One electron in H₄³⁺, with neighbouring nuclei 0.5 bohr apart

Nuclei of charges 1, 1, 1 and 1 are fixed in order round a rectangle whose first side is 0.5 bohr and whose second is 4/3 as long. In atomic units and in the continuum, an electron has h = −∇²/2 − Σ Zₖ/rₖ. Bound its lowest level E.

Final and intermediate bounds are rounded outwards (lower ones down, upper ones up), with their coefficients and those of P rounded in the safe direction and distances between nuclei down. Gaps come from the printed bounds.

1. The united atom. With kinetic shares 1/4, 1/4, 1/4, 1/4, h is an average of atoms of charge 4, so E ≥ −4²/2 = −8.

2. One function on each nucleus. With K = (κ² − ∇²)/2, each 1/rₖ is K/κ on e^(−κrₖ) and at most K/(2κ) on its K-orthogonal complement (Coulomb Sturmians). In K's inner product their normalized overlap is S = (1 + κd)e^(−κd) at distance d. So h's nth level is at least −κ²/2 if Σ Zₖ + λₙ ≤ 2κ, where λₙ is the nth largest eigenvalue of SₖₗZₗ.
At κ = 3.11, S is at most 0.5396 (d = 0.5), 0.3866 (d = 0.5·4/3) and 0.2690 (d = 0.5·5/3), and λ₁ is at most the largest row sum:
nuclei 1, 2, 3 and 4: 1 + 0.5396 + 0.3866 + 0.2690 ≤ 2.196
As 4 + 2.196 ≤ 2·3.11, E ≥ −3.11²/2 ≥ −4.837.

3. Sharing between pairs of nuclei. Take a charge 1 from each end of 1–3, 2–4, and share the kinetic energy in proportion to charge. That makes h an average of diatomics h′ with charges 2 and 2. Rounding a length down only lowers the lowest level of h′ (Lieb and Simon). Let R be a diatomic's length, and r₁ and r₂ the distances to its ends. Put ξ = (r₁ + r₂)/R, η = (r₂ − r₁)/R, x = η² and ψ = (ξ + c)^σ·e^(−pξ)P(x), with σ = 4R/(2p) − 1. Then h′ψ/ψ + 2p²/R² = (GP/P − f)/(2r₁r₂), where y = 1/(ξ + c),
f = σ[2pc + σ + 1 − 2(p(c² − 1) + cσ)y + (σ − 1)(c² − 1)y²] and GP = (1 − x)(p²P − 2P′ − 4xP″) + 4xP′.
By Barta's inequality, P > 0 and GP ≥ P·max f prove that h′ is at least −2p²/R². P comes from the power series, and a polynomial is nonnegative on [0, 1] if its coefficients' running sums are.
R = 0.833, p = 1.29: σ = 3.332/2.58 − 1 ≈ 0.29147, and c = 0.9 gives f ≤ 1.054 − 0.010y + 0.040y² ≤ 1.060 for 0 < y ≤ 1/1.9. P = 1 + 0.302x + 0.027x² has GP − 1.060P = 0.0001 + 0.0063382x + 0.0537525x² − 0.0449307x³, with running sums 0.0001, 0.0064382, 0.0601907, 0.01526. So h′ ≥ −2·1.29²/0.833² ≥ −4.797.
Hence E ≥ −4.797.

4. A trial state. Put (3 + 3s + s²)e^(−s) at the centre of charge, with s = 4r. Its kinetic energy is (3/22)·4², and its potential is 4·v(s), with v = 1/s − (1/s + 148/99 + 98s/99 + 4s²/11 + 2s³/27 + 2s⁴/297)e^(−2s).
Charge 4 at distance 0.5·5/6: s ≤ 1.6667 and v ≥ 0.41628.
So E ≤ (3/22)·4² − 4·(4·0.41628) ≤ −4.478.

Result: −4.797 ≤ E ≤ −4.478. Relative to the trial state's total binding, 4.478, the gaps are 78.7% (united atom), 8.0% (Sturmians) and 7.1% (pairs of nuclei). A Gaussian basis gives −4.567 (uncertified), 0.23 above the lower bound and 0.089 below the upper. The nuclei repel by 2/0.5 + 2/(0.5·4/3) + 2/(0.5·5/3) = 9.4, so the total is at least 4.603, above the −1/2 of separated nuclei.

Second case. Nuclei of charges 1, 1, 1 and 1 are fixed in order round a rectangle whose first side is 0.8 bohr and whose second is 4/3 as long.

1. The united atom. As in the last case.

2. One function on each nucleus.
At κ = 2.83, S is at most 0.3393 (d = 0.8), 0.1964 (d = 0.8·4/3) and 0.1097 (d = 0.8·5/3), and λ₁ is at most the largest row sum:
nuclei 1, 2, 3 and 4: 1 + 0.3393 + 0.1964 + 0.1097 ≤ 1.646
As 4 + 1.646 ≤ 2·2.83, E ≥ −2.83²/2 ≥ −4.005.

3. Sharing between pairs of nuclei. Take a charge 1 from each end of 1–3, 2–4, and share the kinetic energy in proportion to charge. That makes h an average of diatomics h′ with charges 2 and 2. Rounding a length down only lowers the lowest level of h′ (Lieb and Simon).
R = 1.33, p = 1.86: σ = 5.32/3.72 − 1 ≈ 0.43011, and c = 0.9 gives f ≤ 2.056 − 0.028y + 0.047y² ≤ 2.056 for 0 < y ≤ 1/1.9. P = 1 + 0.7x + 0.14x² has GP − 2.056P = 0.0036 + 0.04292x + 0.574784x² − 0.484344x³, with running sums 0.0036, 0.04652, 0.621304, 0.13696. So h′ ≥ −2·1.86²/1.33² ≥ −3.912.
Hence E ≥ −3.912.

4. A trial state. Put (3 + 3s + s²)e^(−s) at the centre of charge, with s = 3r. Its kinetic energy is (3/22)·3², and its potential is 3·v(s), with v = 1/s − (1/s + 148/99 + 98s/99 + 4s²/11 + 2s³/27 + 2s⁴/297)e^(−2s).
Charge 4 at distance 0.8·5/6: s = 2 and v ≥ 0.38773.
So E ≤ (3/22)·3² − 3·(4·0.38773) ≤ −3.425.

Result: −3.912 ≤ E ≤ −3.425. Relative to the trial state's total binding, 3.425, the gaps are 134% (united atom), 16.9% (Sturmians) and 14.2% (pairs of nuclei). A Gaussian basis gives −3.541 (uncertified). The nuclei repel by 2/0.8 + 2/(0.8·4/3) + 2/(0.8·5/3) = 5.875, so the total is at least 1.963, above the −1/2 of separated nuclei.

Third case. Nuclei of charges 1, 1, 1 and 1 are fixed in order round a rectangle whose first side is 1.2 bohr and whose second is 4/3 as long.

1. The united atom. As in the last case.

2. One function on each nucleus.
At κ = 2.65, S is at most 0.1739 (d = 1.2), 0.0755 (d = 1.6) and 0.0315 (d = 2), and λ₁ is at most the largest row sum:
nuclei 1, 2, 3 and 4: 1 + 0.1739 + 0.0755 + 0.0315 ≤ 1.281
As 4 + 1.281 ≤ 2·2.65, E ≥ −2.65²/2 ≥ −3.512.

3. Sharing between pairs of nuclei. Take a charge 1 from each end of 1–3, 2–4, and share the kinetic energy in proportion to charge. That makes h an average of diatomics h′ with charges 2 and 2.
R = 2, p = 2.53: σ = 8/5.06 − 1 ≈ 0.58103, and c = 0.896 gives f ≤ 3.553 − 0.025y + 0.049y² ≤ 3.554 for 0 < y ≤ 1/1.896. P = 1 + 1.42x + 0.51x² + 0.08x³ has GP − 3.554P = 0.0069 + 0.041698x + 0.162641x² + 0.323293x³ − 0.512072x⁴, with running sums 0.0069, 0.048598, 0.211239, 0.534532, 0.02246. So h′ ≥ −2·2.53²/2² ≥ −3.201.
Hence E ≥ −3.201.

4. A trial state. Put (3 + 3s + s²)e^(−s) at the centre of charge, with s = 2.4r. Its kinetic energy is (3/22)·2.4², and its potential is 2.4·v(s), with v = 1/s − (1/s + 148/99 + 98s/99 + 4s²/11 + 2s³/27 + 2s⁴/297)e^(−2s).
Charge 4 at distance 1: s = 2.4 and v ≥ 0.35387.
So E ≤ (3/22)·2.4² − 2.4·(4·0.35387) ≤ −2.611.

Result: −3.201 ≤ E ≤ −2.611. Relative to the trial state's total binding, 2.611, the gaps are 206% (united atom), 34.5% (Sturmians) and 22.6% (pairs of nuclei). A Gaussian basis gives −2.743 (uncertified). The nuclei repel by 2/1.2 + 2/1.6 + 2/2 ≥ 3.916, so the total is at least 0.715, above the −1/2 of separated nuclei.